Magnetization steps of spins 1/2 on a ring of 16 with third-neighbour bonds

All 16 sites have spin s = 1/2. H = Σ J Sᵢ·Sⱼ over 32 bonds:
J = 4 on 1–2, 1–16, 2–3, 3–4, 4–5, 5–6, 6–7, 7–8, 8–9, 9–10, 10–11, 11–12, 12–13, 13–14, 14–15, 15–16
J = 1 on 1–4, 1–14, 2–5, 2–15, 3–6, 3–16, 4–7, 5–8, 6–9, 7–10, 8–11, 9–12, 10–13, 11–14, 12–15, 13–16
Bound the lowest energy E(S) of each total spin. With M the total Sᶻ, which M are provably the ground state's in H − hM?

Bounds on E(S) are rounded outwards (lower ones down, upper ones up). Gaps, steps and percentages come from the printed numbers.

The polarized state has E(8) = 16×1 + 16×0.25 = 20. A magnon Σ uᵢS⁻ᵢ lowers this by ε if εuᵢ = Σⱼ J sⱼ(uᵢ − uⱼ). Here Σⱼ J sⱼ is 5 on every site, which leads to ε(ε − 5)²(ε − 10)(ε² − 10ε + 41/2)²(ε⁴ − 20ε³ + 133ε² − 330ε + 1649/8)² = 0. The largest ε is 10. Magnons are bosons whose hard cores and SᶻSᶻ repulsion (J > 0) only raise the energy, so E(8 − k) ≥ 20 − 10k, and ε is the saturation field. A mode with this ε has u = 1 on {1,3,5,7,9,11,13,15} and −1 on {2,4,6,8,10,12,14,16}.

For S = 2, split H − 6M into solvable pieces and their symmetry images, whose minima add up to a lower bound. S(A) sums the spins on the sites A, and a ⊗ b → c gives the sizes of two spins and of their sum. M′ is a piece's own M:
  S₁·S₂ − M′ is least at 1/2 ⊗ 1/2 → 0: −0.75 − 1×0 = −0.75 [16 images]
  S(1,3)·S(2,4) − M′ is least at 1 ⊗ 1 → 0: −2 − 1×0 = −2 [16 images]
Bonds in several pieces get their full J: 4×1 = 4 on 1–2 (and bonds equivalent by symmetry). The pieces' fields total 6×1 = 6 on every site. The sum is −16×0.75 − 16×2 = −44, so at M = S, E(S) ≥ −44 + 6S.

A moment bound minimizes ⟨H⟩ requiring only ⟨O†O⟩ ≥ 0 for spin polynomials O of a given degree (at degree 3, scalars and vectors on connected sites), and that S² acts as S(S+1) in the moments used. From degree 2 it also uses two facts about a sector's lowest state: ⟨[H, Sᵢ·Sⱼ×Sₖ]⟩ = 0, and ⟨[O, [H, O]]⟩ ≥ 0 for O = Σ c Sᵢ·Sⱼ. At S = 2 the sizes are 8 (<0.1 s), 220 (0.4 s) and 1375 (3 s) moments. Certified bounds on E(S), with the pieces retuned for each S:
S | multiplets | magnons ≥ | pieces ≥ | degree 1 ≥ | degree 2 ≥ | degree 3 ≥ | trial ≤
7 | 15 | 10.000 | 10.000 | −25.001 | 9.999 | 9.999 | 10.000
6 | 104 | 0.000 | 0.000 | −33.751 | 0.234 | 0.471 | 0.523
5 | 440 | −10.000 | −10.000 | −41.251 | −8.534 | −8.134 | −8.005
4 | 1260 | −20.000 | −19.000 | −47.501 | −16.152 | −15.563 | −15.382
3 | 2548 | −30.000 | −26.000 | −52.501 | −22.493 | −21.773 | −21.566
2 | 3640 | −40.000 | −32.000 | −56.251 | −27.349 | −26.717 | −26.511
1 | 3432 | −50.000 | −36.000 | −58.751 | −30.468 | −30.156 | −30.028
0 | 1430 | −60.000 | −36.000 | −60.001 | −31.642 | −31.537 | −31.529

Relative to the spectrum's width, about 20 + 31.529 = 51.529, the worst gaps to the trial energies are 55% for magnons (at S = 0), 12% for pieces (at S = 1), 68% for degree 1 (at S = 7), 1.8% for degree 2 (at S = 3) and 0.40% for degree 3 (at S = 3).

M = S is lowest wherever its trial energy − hS is below the lower bound − hS′ of every other spin S′. That proves these steps below saturation:
  M = 0 between h = 0 and −30.156 + 31.529 = 1.373
  M = 1 between h = −30.028 + 31.537 = 1.509 and −26.717 + 30.028 = 3.311
  M = 2 between h = −26.511 + 30.156 = 3.645 and −21.773 + 26.511 = 4.738
  M = 3 between h = −21.566 + 26.717 = 5.151 and −15.563 + 21.566 = 6.003
  M = 4 between h = −15.382 + 21.773 = 6.391 and −8.134 + 15.382 = 7.248
  M = 5 between h = −8.005 + 15.563 = 7.558 and 0.471 + 8.005 = 8.476
  M = 6 between h = 0.523 + 8.134 = 8.657 and 10 − 0.523 = 9.477
  M = 7 between h = 10 − 0.471 = 9.529 and 20 − 10 = 10
The widest of these, at 1/8 of the full M, spans 18% of the saturation field. The graph is bipartite, so Lieb–Mattis gives S = 0 at h = 0 without any numerics.